Three spinless fermions on a ring with two barriers

Three spinless fermions (ħ = m = 1) move in the continuum on a ring of circumference 12, with −6 ≤ x ≤ 6, in the potential v(x) = χ[−1.25, −0.75] + χ[0.5, 1.5], where χ is 1 on its interval and 0 elsewhere. They have the Gaussian repulsion w(r) = exp(−r²) along the chord r = (12/π)|sin(πΔx/12)|. E is the lowest level without flux. What does a flux Φ of half a quantum do?

Bounds, including those on one-particle levels, are rounded outwards (lower ones down, upper ones up). Tabulated gaps come from the printed numbers.

The lowest one-particle levels are:
Φ | orbital | free wavenumber | energy to first order in v | certified at least
0 | 1 | 0 | 0 + 0.1250 | 0.0395
0 | 2, 3 | ±(1/6)π | 0.1371 + 0.1250 ± 0.0689 | 0.1711, 0.3183
0 | 4, 5 | ±(1/3)π | 0.5483 + 0.1250 ± 0.0599 | 0.6359, 0.7045
0 | 6, 7 | ±(1/2)π | 1.2337 + 0.1250 ± 0.0906 | 1.2646, 1.4554
½ | 1, 2 | ±(1/12)π | 0.0343 + 0.1250 ± 0.1093 | 0.0430, 0.1530
½ | 3, 4 | ±(1/4)π | 0.3084 + 0.1250 ± 0.0344 | 0.3792, 0.4946
Dropping w gives E ≥ 0.0395 + 0.1711 + 0.3183 = 0.5289.

A preliminary trial state gives E ≤ 0.6. Bazley's inequality w ≥ P[P(w + c)⁻¹P]⁻¹P − c holds for any projection P and shift c > 0. If P keeps the orbital products with energy under the cutoff 0.6 + 3c, all others stay at or above 0.6, and a finite matrix gives the bound. Projected singly, the pairs in the orbitals (1,2,3), even or odd under exchange, would trade means for harmonic means:
pair | number | ⟨w⟩ | 1/⟨1/(w + 0.1)⟩ − 0.1
(1,2) odd | 1 | 0.166 − 0.150 ≈ 0.016 | 0.006
(1,3) odd | 1 | 0.129 − 0.107 ≈ 0.022 | 0.008
(2,3) odd | 1 | 0.126 − 0.090 ≈ 0.036 | 0.012
First order is about 0.5289 + 0.016 + 0.022 + 0.036 ≈ 0.603. The cutoff 0.9 keeps two states and gives 0.555. The best trial state's main configurations in the first eight orbitals have these uncertified weights.
orbitals | energy | in that matrix's lowest state | in the best trial state
(1,2,3) | 0.0395 + 0.1711 + 0.3183 = 0.5289 | 0.9997 | 0.9893
(1,3,4) | 0.0395 + 0.3183 + 0.6359 = 0.9937 | left out | 0.0024
(1,4,5) | 0.0395 + 0.6359 + 0.7045 = 1.3799 | left out | 0.0024
(1,2,4) | 0.0395 + 0.1711 + 0.6359 = 0.8465 | 0.0003 | 0.0015
(1,2,5) | 0.0395 + 0.1711 + 0.7045 = 0.9151 | left out | 0.0010
(1,3,5) | 0.0395 + 0.3183 + 0.7045 = 1.0623 | left out | 0.0009
(1,6,7) | 0.0395 + 1.2646 + 1.4554 = 2.7595 | left out | 0.0004
all others | – | under 0.0005 | 0.0021

Rayleigh–Ritz gives upper bounds, and gaps are relative to w's effect, 0.0631.
c | cutoff | states | lower | upper | gap | time
0.1 | 0.9 | 2 | 0.555 | 0.603 | 76% | 30 ms
0.3 | 1.5 | 9 | 0.574 | 0.598 | 38% | 30 ms
0.7 | 2.7 | 32 | 0.5850 | 0.5948 | 16% | 30 ms
1.5 | 5.1 | 105 | 0.5909 | 0.5924 | 2.4% | 50 ms
3 | 9.6 | 316 | 0.59185 | 0.59199 | 0.22% | 90 ms
7 | 21.6 | 1186 | 0.591928 | 0.591957 | 0.046% | 0.79 s
At the fixed cutoff 9.6, c = 0.15 gives 0.59091, c = 1.5 gives 0.59176, c = 3 gives 0.59185 and c = 3.3 gives only the omitted states' 9.6 − 3 × 3.3 = −0.3. Altogether 0.591928 ≤ E ≤ 0.591957. Even without w, the enclosures of the orbital energies would leave a gap of 2.5×10⁻⁵.

The same method encloses the other state.
state | bound without w | main orbitals and weight | lower | upper | minus E
lowest level at Φ = ½ | 0.5752 | (1,2,3), 99% | 0.641920 | 0.641943 | [0.049963, 0.050015]
The flux raises the ground state by between 0.049963 and 0.050015.

Other repulsions give:
w | ground state at Φ = 0 | at Φ = ½ | shift
0.1 exp(−r²) | [0.53640, 0.53644] | [0.58313, 0.58316] | [0.04669, 0.04676]
0.25 exp(−r²) | [0.54683, 0.54688] | [0.59422, 0.59425] | [0.04734, 0.04742]
0.5 exp(−r²) | [0.56305, 0.56313] | [0.61146, 0.61149] | [0.04833, 0.04844]
1.5 exp(−r²) | [0.61672, 0.61691] | [0.66806, 0.66809] | [0.05115, 0.05137]